Partition function of an Ising spin glass on a 3×5 patch of the triangular lattice

Spins σ = ±1 on sites a to o have H = −ΣJσσ′ over 30 bonds.
J = 1: ab, af, bc, cd, ch, ci, di, ej, fg, fk, gh, hn, ij, in, jo, kl
J = −1: ag, bg, bh, de, dj, fl, gl, gm, hi, hm, io, lm, mn, no
Bound ln Z at kT = 2.

Bounds are rounded outwards (lower ones down, upper ones up), and the gaps between them come from the printed numbers.

As a trial state, keep only the tree ab, bg, cd, ci, de, ej, fg, gh, gl, hm, io, kl, mn, no. Correlations multiply along it, with t = tanh(1/2) = 0.4621, so the other bonds' J⟨σσ⟩ are: af via bg, −t³; ag via b, t²; bc via ghmnoi, −t⁷; bh via g, t²; ch via ionm, t⁵; di via c, t²; dj via e, t²; fk via gl, −t³; fl via g, t²; gm via h, t²; hi via mno, −t⁴; hn via m, t²; ij via cde, −t⁴; in via o, t²; jo via edci, t⁵; lm via gh, −t³. Gibbs–Bogoliubov adds (8t² − 3t³ − 2t⁴ + 2t⁵ − t⁷)/T to 15 ln 2 + 14 ln cosh(1/2), so ln Z ≥ 12.758. Retuning the tree's correlations gives 13.120, with gh moving most, to 0.81.

If a random tree contains each bond with probability ρ, then H is the mean of tree models with couplings J/ρ, and convexity bounds ln Z from above. With the three trees
ab, af, bc, bh, cd, de, fl, gm, hn, ij, in, io, kl, mn
af, bc, ci, de, di, dj, fg, fk, fl, gh, hi, hm, jo, mn
ag, bg, bh, cd, ch, di, ej, fg, gl, hn, ij, kl, lm, no
equally likely, ln Z ≤ 15 ln 2 + 6 ln cosh(3/2) + 8 ln cosh(3/4) ≤ 17.596. Over all 2,844,577 spanning trees, ρ is the effective resistance: it runs from about 0.39 on gh to about 0.61 on de. The unrounded values give 17.319.

Any n sites can hold Σρ ≤ n − 1, and within that limit the best ρ evens out |J|/ρ. Taking the densest part each time, and then contracting it, gives the bonds among a, b, c, d, f, g, h, i, j, l, m, n, o, with Σ|J| = 26 for twelve tree bonds; then de, ej, fk, kl, with Σ|J| = 4 for two tree bonds. So ln Z ≤ 15 ln 2 + 12 ln cosh(13/12) + 2 ln cosh(1) ≤ 17.249, whatever the signs.

Splitting Z by the relative signs of some spins merges them into one, which feels the sum of their fields. Each line bounds one branch's ln Z with its own best ρ, after any constant ΣJσσ′/T among the merged spins.
c = h: field d + g − m + n; 1/2 + 14 ln 2 + 13 ln cosh(25/26) ≤ 15.4666
c = −h: field 2b + d − g + 2i + m − n; −1/2 + 14 ln 2 + 11 ln cosh(25/22) + 2 ln cosh(1) ≤ 16.0257
c = h = i: field 2d + g + j − m + 2n − o; 1/2 + 13 ln 2 + 4 ln cosh(9/8) + 8 ln cosh(1) ≤ 15.110
c = h = −i: field g − j − m + o; 1/2 + 13 ln 2 + 7 ln cosh(13/14) + 3 ln cosh(5/6) + 2 ln cosh(3/4) ≤ 13.631
c = −h = i: field 2b + 2d − g + j + m − o; 1/2 + 13 ln 2 + 6 ln cosh(13/12) + 6 ln cosh(1) ≤ 15.106
c = −h = −i: field 2b − g − j + m − 2n + o; −3/2 + 13 ln 2 + 7 ln cosh(8/7) + 3 ln cosh(1) + 2 ln cosh(3/4) ≤ 13.155
The table sums Z over these branches and those of further splits, giving each its own retuned tree for the lower bound. The spins are picked greedily for the upper bound, in an untimed search. Gaps are relative to ln Z − 15 ln 2, which by enumeration is 3.363.
spins merged | ln Z ≥ | ln Z ≤ | gap | time
ch | 13.162 | 16.478 | 99% | 0.1 s
chi | 13.296 | 15.971 | 80% | 0.3 s
chij | 13.371 | 15.326 | 58% | 0.5 s
chijl | 13.495 | 14.922 | 42% | 0.8 s
chijlk | 13.587 | 14.515 | 28% | 1 s
chijlkg | 13.618 | 14.387 | 23% | 2 s
chijlkga | 13.688 | 13.965 | 8.2% | 4 s

Of 16 rings of 3 bonds, afg, bch, chi, dij, fkl, glm, hin and ijo are frustrated; of 18 rings of 4 bonds, 12 are frustrated. Enumeration gives the levels −18 (×12), −16 (×48), −14 (×178), −12 (×452), … and ln Z = 13.760. Bethe's choice ρ = 1 gives 14.001, which the bounds already show to be too high. At other temperatures, without branching, ln Z is bounded as follows.
T | tree ≥ | exact | reweighted ≤
8 | 10.52 | 10.63 | 10.90
4 | 10.97 | 11.31 | 12.32
1 | 20.62 | 21.15 | 30.89
1/2 | 38.13 | 38.56 | 60.70